Exact dimer ground states of a spin-(½, ½, 3/2, 3/2) chain with two dimers per cell

Each cell n ∈ ℤ has spins aₙ, bₙ, cₙ and dₙ of lengths ½, ½, 3/2 and 3/2 (ħ = 1), in that order. With Tₙ = aₙ + bₙ and Uₙ = cₙ + dₙ,

H = D + λV, D = Σₙ [0.5 Tₙ² + Uₙ²], V = Σₙ [aₙ·Uₙ + 2 aₙ₊₁·Uₙ].

Singlets on these dimers have energy 0. Bracket the range −λ₋ ≤ λ ≤ λ₊ in which no state is lower.

Bounds are rounded outwards (lower ones down, upper ones up), but values after ≈ are rounded to the nearest. Percentages come from the printed bounds.

If C is a spin, or a sum of spins, outside a dimer of total spin T, and has length at most ℓ, then −r T²/2 ≤ C·T ≤ ℓ T²/2, with r = 1 for ℓ = ½ and ℓ + 1 otherwise, the triplet being the worst case. H ≥ 0 as long as each dimer's term in D pays for its terms in λV.

For λ > 0, the terms of V, grouped by dimer, obey (aₙ + aₙ₊₁)·Uₙ + aₙ₊₁·Uₙ ≥ −(2 + 1) Uₙ²/2, so λ₊ ≥ 2/3. H is also the sum of the translates of

0.5 T₁² + U₁² + λ[a₁·U₁ + 2 a₂·U₁],

which on a₁…a₂ first turns negative at |λ| = 0.8388 for total spin ½, 1.4562 for 3/2, 2.0914 for 5/2 and 4.9260 for 7/2 (and no sooner for any other), so λ₊ ≥ 0.838.

Any state with ⟨λV⟩ < 0 wins once |λ| > ⟨D⟩/|⟨V⟩|. Trial states that gained little or nothing are left out. As a product state that repeats every two cells, couple c₁ + a₂ (spin 2) with d₁ to total spin ½, pointing down, so that ⟨c₁·d₁⟩ = −27/8, ⟨d₁·a₂⟩ = −9/8, ⟨cᶻ₁⟩ = −3/4, ⟨aᶻ₂⟩ = −1/4 and ⟨dᶻ₁⟩ = 1/2; likewise c₂ + a₃ with d₂, pointing up; point b₂ up and b₁ down. Per cell this has ⟨D⟩ = 11/8 and ⟨V⟩ = −13/16, so λ₊ ≤ 22/13 ≈ 1.6923. The best state of a finite run, with singlets elsewhere, gives λ₊ ≤ 1.3028 on c₁…b₂ (total spin 1) and 1.0595 on a₁…b₂ (1). Sharing each term among its copies in a cluster, equally or optimally, gives these lower bounds on λ₊:

best cluster tried of each length | equal shares | optimized | short of 1.0595 by | time
a₁…a₂ | 0.838 | 0.838 | 21% | 0.03 s
c₁…d₂ | 0.780 | 1.031 | 2.7% | 0.1 s
c₁…a₃ | 0.738 | 1.0369 | 2.1% | 0.3 s
c₁…b₃ | 0.805 | 1.0369 | 2.1% | 1 s
a₁…a₃ | 0.838 | 1.037 | 2.1% | 5 s

So 1.037 ≤ λ₊ ≤ 1.0595. The lower bound comes from the row a₁…a₃, and the upper from the finite run a₁…b₂, by separate certificates that are not printed.

For λ < 0, the terms of −V, grouped by dimer, obey −(aₙ + aₙ₊₁)·Uₙ − aₙ₊₁·Uₙ ≥ −(1 + 1/2) Uₙ²/2, so λ₋ ≥ 4/3. H is also the sum of the translates of

0.5 T₁² + U₁² + λ[a₁·U₁ + 2 a₂·U₁],

which on a₁…a₂ first turns negative at |λ| = 1.5148 for total spin 3/2, 2.0000 for 5/2, 2.3333 for 7/2 and 2.8889 for 9/2 (and no sooner for any other), so λ₋ ≥ 1.514.

As a product state that repeats every cell, point a₁, c₁, d₁ up and b₁ down. Per cell this has ⟨D⟩ = 25/2 and ⟨V⟩ = 9/2, so λ₋ ≤ 25/9 ≈ 2.7778. Finite runs give λ₋ ≤ 2.3028 on c₁…b₂ (total spin 1) and 1.7240 on a₁…b₂ (1). Matrix-product states of bond dimension χ give λ₋ ≤ 2.3687/1.4707 ≤ 1.6106 (χ = 4), 2.3324/1.4605 ≤ 1.597 (χ = 8) and 2.3296/1.4624 ≤ 1.593 (χ = 16). Clusters give these lower bounds on λ₋:

best cluster tried of each length | equal shares | optimized | short of 1.593 by | time
a₁…a₂ | 1.514 | 1.514 | 5.0% | 0.03 s
c₁…d₂ | 1.280 | 1.5719 | 1.3% | 0.08 s
c₁…a₃ | 1.252 | 1.573 | 1.3% | 0.3 s
c₁…b₃ | 1.300 | 1.577 | 1.0% | 1 s
b₁…b₃ | 1.300 | 1.577 | 1.0% | 5 s

So 1.577 ≤ λ₋ ≤ 1.593. The lower bound comes from the row c₁…b₃, and the upper from the state with χ = 16, by separate certificates that are not printed.